The best order of 8 unequal ions on a ring

8 classical particles move on a circle of radius 1: 5 of kind A (charge q = 2), 2 of kind B (charge q = 3) and 1 of kind C (charge q = 6). A pair at chord distance r adds qq′/r. Find the order in the ground state, and enclose its energy E₀.

Bounds, including the cost of other orders, are rounded outwards (lower ones down, upper ones up), and the closest rival's energy down and its slack up. Percentages come from the printed bounds.

Clusters first. Each pair is best off diametrically opposite, which gives AA 10 × 2, AB 10 × 3, AC 5 × 6, BB 1 × 4.5, BC 2 × 9. So E₀ ≥ 102.5. The sum of a triple's three such pair energies has the minimum (certified as below) AAA 6.928 (×10), AAB 9.206 (×20), AAC 15.816 (×10), ABB 12.079 (×5), ABC 20.409 (×10), BBC 25.733 (×1). Each pair lies in 6 triples, and dividing the total by 6 gives E₀ ≥ 116.96. The 70 clusters of 4, divided by 15, give 128.40. The 56 clusters of 5, divided by 20, give 137.95.

In a fixed cyclic order a pair's angle θ stays between 0 and 2π, and with r = 2 sin(θ/2) its energy has a second derivative of at least (1/8)qq′. Under shifts δ with Σqδ = 0, the pairs' Taylor terms ½ × (1/8)qq′(δ − δ′)² add up to (11/8)Σqδ², as Σq = 22. So trial angles with net torques G (per radian) bound their whole order by E ≥ E_trial − Σ (2/11)G²/q. Take AABABAAC at 0, 37.7, 80.4, 123, 165.6, 208.3, 246, 303 degrees. For each later particle, a row gives the distance, the pair energy and the torque on that particle, each calculated from the angles.
A₁ | 0.646, 6.19019, 9.0658 | 1.291, 4.64786, 2.75 | 1.758, 2.27579, 0.6178 | 1.984, 3.02384, 0.191 | 1.939, 2.06258, −0.26 | 1.677, 2.38473, −0.7743 | 0.954, 12.57443, −11.5796
A₂ | 0.728, 8.24031, 10.5405 | 1.355, 2.95195, 1.6023 | 1.797, 3.33923, 0.8161 | 1.993, 2.00675, 0.0825 | 1.939, 2.06258, −0.26 | 1.471, 8.15765, −3.7572
B₃ | 0.727, 8.25875, 10.5913 | 1.354, 6.64819, 3.6149 | 1.797, 3.33923, 0.8161 | 1.984, 3.02384, 0.191 | 1.863, 9.65985, −1.8831
A₄ | 0.727, 8.25875, 10.5913 | 1.355, 2.95195, 1.6023 | 1.758, 2.27579, 0.6178 | 2, 6, 0
B₅ | 0.728, 8.24031, 10.5405 | 1.291, 4.64786, 2.75 | 1.863, 9.65985, 1.8831
A₆ | 0.646, 6.19019, 9.0658 | 1.471, 8.15765, 3.7572
A₇ | 0.954, 12.57443, 11.5796
particle | G | slack
A₁ | −0.0107 | 1.04×10⁻⁵
A₂ | 0.0416 | 0.000157
B₃ | −0.0397 | 9.55×10⁻⁵
A₄ | 0 | 0
B₅ | 0.0397 | 9.55×10⁻⁵
A₆ | −0.0416 | 0.000157
A₇ | 0.0107 | 1.04×10⁻⁵
C₈ | 0 | 0
The rows' pair energies sum to 33.15942 + 26.75847 + 30.92986 + 19.48649 + 22.54802 + 14.34784 + 12.57443. The minimum for AABABAAC is therefore in [159.80400, 159.80454].

trial for AABABAAC | lower | upper | gap/E₀
equal spacing | 136 | 163 | 17%
equilibrium rounded to 5° | 155.9 | 160.1 | 2.6%
equilibrium rounded to 1° | 159.70 | 159.82 | 0.075%
equilibrium rounded to 0.1° | 159.80400 | 159.80454 | 0.00034%
Measured from the final upper bound, the cluster bounds leave 36%, 27%, 20% and 14%.

The closest rival, AAABABAC, taken at 0, 37.4, 74.1, 116.4, 159, 201.9, 245.7, 303.1, has the torques −0.009, −0.013, 0.02, 0.001, 0.035, −0.033, −0.032, 0.031, so it can't go below its energy less its slack, 159.8362 − 0.0004 = 159.8358. Certifying all 12 orders (up to rotation and reflection) at their equilibria, in interval arithmetic, took 0.02 s.
rank | order | spacings, each to the nearest degree | E, at least
1 | AABABAAC | 38, 43, 43, 43, 43, 38, 57, 57 | 159.80449
2 | AAABABAC | 37, 37, 42, 43, 43, 44, 57, 57 | 159.8361
3 | AABAABAC | 38, 43, 42, 37, 43, 44, 57, 57 | 159.8373
4 | AAABBAAC | 37, 37, 42, 49, 43, 38, 57, 57 | 159.8382
5 | AAABACAB | 36, 36, 42, 44, 57, 57, 44, 42 | 159.8783
6 | AAAABBAC | 37, 36, 36, 42, 49, 44, 58, 57 | 159.8884
7 | AAABAABC | 37, 37, 42, 42, 37, 43, 64, 57 | 159.973
8 | AAABAACB | 37, 36, 42, 43, 38, 57, 64, 43 | 159.982
9 | AAAABABC | 37, 36, 36, 42, 43, 44, 64, 57 | 159.990
10 | AAAABACB | 37, 36, 36, 42, 44, 58, 64, 43 | 160.027
11 | AAAAABBC | 37, 36, 36, 36, 42, 50, 65, 57 | 160.065
12 | AAAAABCB | 36, 36, 36, 36, 43, 64, 64, 43 | 160.179
The first equilibrium's energy is at most 159.80450. So 159.80449 ≤ E₀ ≤ 159.80450, and the ground state is AABABAAC. Any inequivalent order costs at least 0.031 more, about 0.019% of E₀.